Three different atoms in a one-dimensional trap

Atoms A, B and C of masses 3, 2 and 2 move on a continuous line, each in a harmonic trap with ħ = ω = 1. Pairs repel by gδ(x − x′), with g(AB) = 3, g(AC) = 5 and g(BC) = 1. E is the lowest level of even parity of the internal motion, without the centre of mass's ½.

Bounds are rounded outwards (lower ones down, upper ones up). Gaps come from the printed numbers.

In mass-scaled coordinates this is a plane oscillator, where a pair of reduced mass μ makes a δ line of strength γ = g√μ: 3√(6/5) = 3.2863 for AB, 5√(6/5) = 5.4772 for AC and 1√1 = 1.0000 for BC. Each ordering fills a wedge of angle φ, with cos²φ = (6/5) × (6/5)/3² = 4/25 (66.422°) for BAC, cos²φ = (6/5) × 1/2² = 3/10 (56.789°) for ABC and cos²φ = (6/5) × 1/2² = 3/10 (56.789°) for ACB. Free levels are 1, 3, 3, 3, 5, 5, 5, 5, …, and hard cores on all three pairs give 1 + 180°/66.422° in BAC, so 1 ≤ E ≤ 3.710.

In the free state with (0, 0) quanta along and across AB, √π V = 3.2863 + 5.4772 + 1.0000 ≈ 9.764, so first order estimates 1 + 9.764/√π = 6.509, beyond even the hard-core value.

Weinstein weakens each line by letting it act on only n Hermite modes. With G their free resolvent, each negative eigenvalue of 1/γ + G(ε) is a level lifted above ε. Take ε = 2.3 and the mode exp(−x²/2), which leaves 1.8 for the motion across. On one line G = Γ(−0.65)/2Γ(−0.15) = 0.26408. Between lines √π G = Σⱼ C(2j, j) 4⁻ʲ cos²ʲφ/(2j + 1 − ε):
AB and AC: −1/1.3 + (2/25)/0.7 + (6/625)/2.7 + (4/3125)/4.7 + 0.000179/6.7 + …, so the whole series gives G = −0.36734
AB and BC: −1/1.3 + (3/20)/0.7 + (27/800)/2.7 + (27/3200)/4.7 + 0.00221/6.7 + …, so G = −0.30479
AC and BC: −1/1.3 + (3/20)/0.7 + (27/800)/2.7 + (27/3200)/4.7 + 0.00221/6.7 + …, so G = −0.30479.
On AB, AC and BC, 1/γ + G = [[0.30429 + 0.26408, −0.36734, −0.30479], [−0.36734, 0.18257 + 0.26408, −0.30479], [−0.30479, −0.30479, 1.00000 + 0.26408]], with eigenvalues −0.0099, 0.878 and 1.41. Of one free level under 2.3, none can stay, so E ≥ 2.3. At 2.35, [[0.618, −0.346, −0.279], [−0.346, 0.496, −0.279], [−0.279, −0.279, 1.314]] lifts zero of one, too few.

Rayleigh–Ritz with polynomials in each wedge's polar coordinates gives upper bounds. Gaps are relative to the shift from 1, about 1.82.
n | trial functions | lower | upper | gap | time
1 | 7 | 2.30 | 2.97 | 37% | 0.11 s
2 | 19 | 2.783 | 2.826 | 2.4% | 0.12 s
4 | 61 | 2.8188 | 2.8247 | 0.32% | 0.13 s
8 | 127 | 2.8233 | 2.8247 | 0.077% | 0.16 s
16 | 271 | 2.82430 | 2.82469 | 0.021% | 0.41 s
32 | 433 | 2.82456 | 2.82469 | 0.0071% | 1.0 s
So 2.82456 ≤ E ≤ 2.82469. Eight modes give 2.082 without AB (whose trial ⟨V⟩ is 0.204), 2.002 without AC (whose trial ⟨V⟩ is 0.139) and 2.347 without BC (whose trial ⟨V⟩ is 0.309).

The same methods enclose the other low levels of this symmetry.
level | free | bounds (lower at n = 8) | all cores hard
second | 3 | [3.470348, 3.470367] | 1 + 180°/56.789° ≈ 4.170 in ABC
third | 3 | [3.938517, 3.938518] | 1 + 180°/56.789° ≈ 4.170 in ACB
fourth | 3 | [4.6930, 4.6976] | 3 + 180°/66.422° ≈ 5.710 in BAC
fifth | 5 | [5.428927, 5.428992] | 3 + 180°/56.789° ≈ 6.170 in ABC
sixth | 5 | [5.816665, 5.816668] | 3 + 180°/56.789° ≈ 6.170 in ACB

Scaling all couplings:
g(AB), g(AC), g(BC) | lower at n = 16 | upper
0.3, 0.5, 0.1 | 1.461744 | 1.461779
1.5, 2.5, 0.5 | 2.36342 | 2.36381
6, 10, 2 | 3.25291 | 3.25314
30, 50, 10 | 3.6663831 | 3.6663929